9 to 57 fermions held together by gravity

N identical fermions move in the three-dimensional continuum at zero total momentum, with H = Σpᵢ²/2m + Σv(rᵢⱼ) over all pairs and v(r) = −1/r. Units are ħ = m = 1. They have three spin states. Bound the bottom E of the spectrum when these hold 3 + 3 + 3, 4 + 4 + 4, 8 + 7 + 7 or 19 + 19 + 19 particles.

Bounds are rounded outwards (lower ones down, upper ones up), with the first tangent's coefficients and each boson energy in the summary rounded up; error margins can move even an exact value by one in its last digit. Gaps come from the printed numbers.

Pairs. At zero total momentum H is the sum over pairs of ap² + v with a = 2/N (Hall–Post), so an even pair is above that operator's lowest even level, and an odd pair above its lowest odd one (0 if there is none). Even pairs outnumber odd ones by at most Σ(column − row) over the Young diagram whose columns are the spin populations.
Stars. H is also half the sum, over each choice of a central particle, of the others moving independently around it in ap² + v with a = 1/(N − 1) (Lévy-Leblond). They must fill its levels by Pauli's rule. Let Fₙ be the sum of the lowest n states; labels such as 1p count the levels within a partial wave. A spin state with n particles then contributes [(N − n)Fₙ + nFₙ₋₁]/2.
Upper bounds come from determinants of oscillator orbitals, the lowest being exp(−r²/2s), filled in the order x, y, z, xx, xy, xz, yy, …. With Q quanta, their internal kinetic energy is (Q + (3/2)(N − 1))/2s, and their potential energy is a sum of Talmi integrals Iₖ, the means of v in the densities r²ᵏ exp(−r²/2s). As v is concave in r², any tangent α + λr² lies above it, and that solvable problem bounds E from the same side (envelope theory).

N = 3 + 3 + 3. At a = 2/9 the even and odd levels are −9/8 and −9/32. The diagram gives 0, so at least 18 of the 36 pairs are odd, and E ≥ 18 × (−9/8) + 18 × (−9/32) ≥ −25.32. At a = 1/8 the lowest states are at or above −2 (1s) and −1/2 (2s, 1p ×3), so E ≥ 9 F₃ + 4.5 F₂ = 9 × (−3) + 4.5 × (−5/2) ≥ −38.25. The determinant has Q = 6 and ⟨H⟩ = 9/s + 15I₀ + 15I₁ + 6I₂. At s = 0.64, I₀, I₁, … ≈ −0.99736, −0.66490, −0.53192, so ⟨H⟩ ≈ 14.063 − 28.125 and E ≤ −14.06. The tangent at r = 2.25 has α ≈ −0.6666 and λ ≈ 0.04390, so E ≤ 36α + 18√(18λ) ≤ −7.99.

N = 4 + 4 + 4. At a = 1/6 the even and odd levels are −3/2 and −3/8. The diagram gives −6, so at least 36 of the 66 pairs are odd, and E ≥ 30 × (−3/2) + 36 × (−3/8) ≥ −58.50. At a = 1/11 the lowest states are at or above −11/4 (1s) and −11/16 (2s, 1p ×3), so E ≥ 12 F₄ + 6 F₃ = 12 × (−77/16) + 6 × (−33/8) ≥ −82.50. The determinant has Q = 9 and ⟨H⟩ = 12.75/s + (93/4)I₀ + (63/2)I₁ + (45/4)I₂. At s = 0.405, I₀, I₁, … ≈ −1.253755, −0.8358364, −0.6686691, so ⟨H⟩ ≈ 31.4815 − 63.0012 and E ≤ −31.51. The tangent at r = 1.79 has α ≈ −0.8380 and λ ≈ 0.08718, so E ≤ 66α + 25.5√(24λ) ≤ −18.42.

N = 8 + 7 + 7. At a = 1/11 the even and odd levels are −11/4 and −11/16. The diagram gives −49, so at least 140 of the 231 pairs are odd, and E ≥ 91 × (−11/4) + 140 × (−11/16) ≥ −346.5. At a = 1/21 the lowest states are at or above −21/4 (1s), −21/16 (2s, 1p ×3) and −7/12 (3s, 2p ×3), so E ≥ 7 F₈ + 19 F₇ + 7 F₆ = 7 × (−49/4) + 19 × (−35/3) + 7 × (−133/12) ≥ −385.0. The determinant has Q = 29 and ⟨H⟩ = 30.25/s + (3597/64)I₀ + (1703/16)I₁ + (287/32)I₂ + (687/16)I₃ + (1053/64)I₄. At s = 0.23, I₀, I₁, … ≈ −1.664, −1.109, −0.8873, −0.7606, −0.6760, so ⟨H⟩ ≈ 131.52 − 263.30 and E ≤ −131.7. The tangent at r = 1.51 has α ≈ −0.9934 and λ ≈ 0.1452, so E ≤ 231α + 60.5√(44λ) ≤ −76.5.

N = 19 + 19 + 19. At a = 2/57 the even and odd levels are −57/8 and −57/32. The diagram gives −456, so at least 1026 of the 1596 pairs are odd, and E ≥ 570 × (−57/8) + 1026 × (−57/32) ≥ −5889. At a = 1/56 the lowest states are at or above −14 (1s), −7/2 (2s, 1p ×3), −14/9 (3s, 2p ×3, 1d ×5) and −7/8 (4s, 3p ×3, 2d ×5), so E ≥ 57 F₁₉ + 28.5 F₁₈ = 57 × (−371/8) + 28.5 × (−91/2) ≥ −3941. The determinant has Q = 126 and ⟨H⟩ ≈ 105/s − 762.47/√s. At s = 0.0759, ⟨H⟩ ≈ 1383.4 − 2767.6 and E ≤ −1384. The tangent at r = 0.988 has α ≈ −1.518 and λ ≈ 0.5184, so E ≤ 1596α + 210√(114λ) ≤ −808.

Summary. The first bound puts every pair in the even level. The gap is between the best lower bound and the upper one, relative to the size of the lower bound.
N | no Pauli rule | parity | stars | upper bound | gap
3 + 3 + 3 | −40.50 | −25.32 | −38.25 | −14.06 | 44% (parity)
4 + 4 + 4 | −99.00 | −58.50 | −82.50 | −31.51 | 46% (parity)
8 + 7 + 7 | −635.3 | −346.5 | −385.0 | −131.7 | 62% (parity)
19 + 19 + 19 | −11372 | −5889 | −3941 | −1384 | 65% (stars)
Subtracting the energy of a Gaussian state of as many bosons proves that antisymmetry costs at least −25.32 + 34.37 = 9.05 for N = 9, −58.50 + 84.03 = 25.53 for N = 12, −346.5 + 539.2 = 192.7 for N = 22 and −3941 + 9652 = 5711 for N = 57.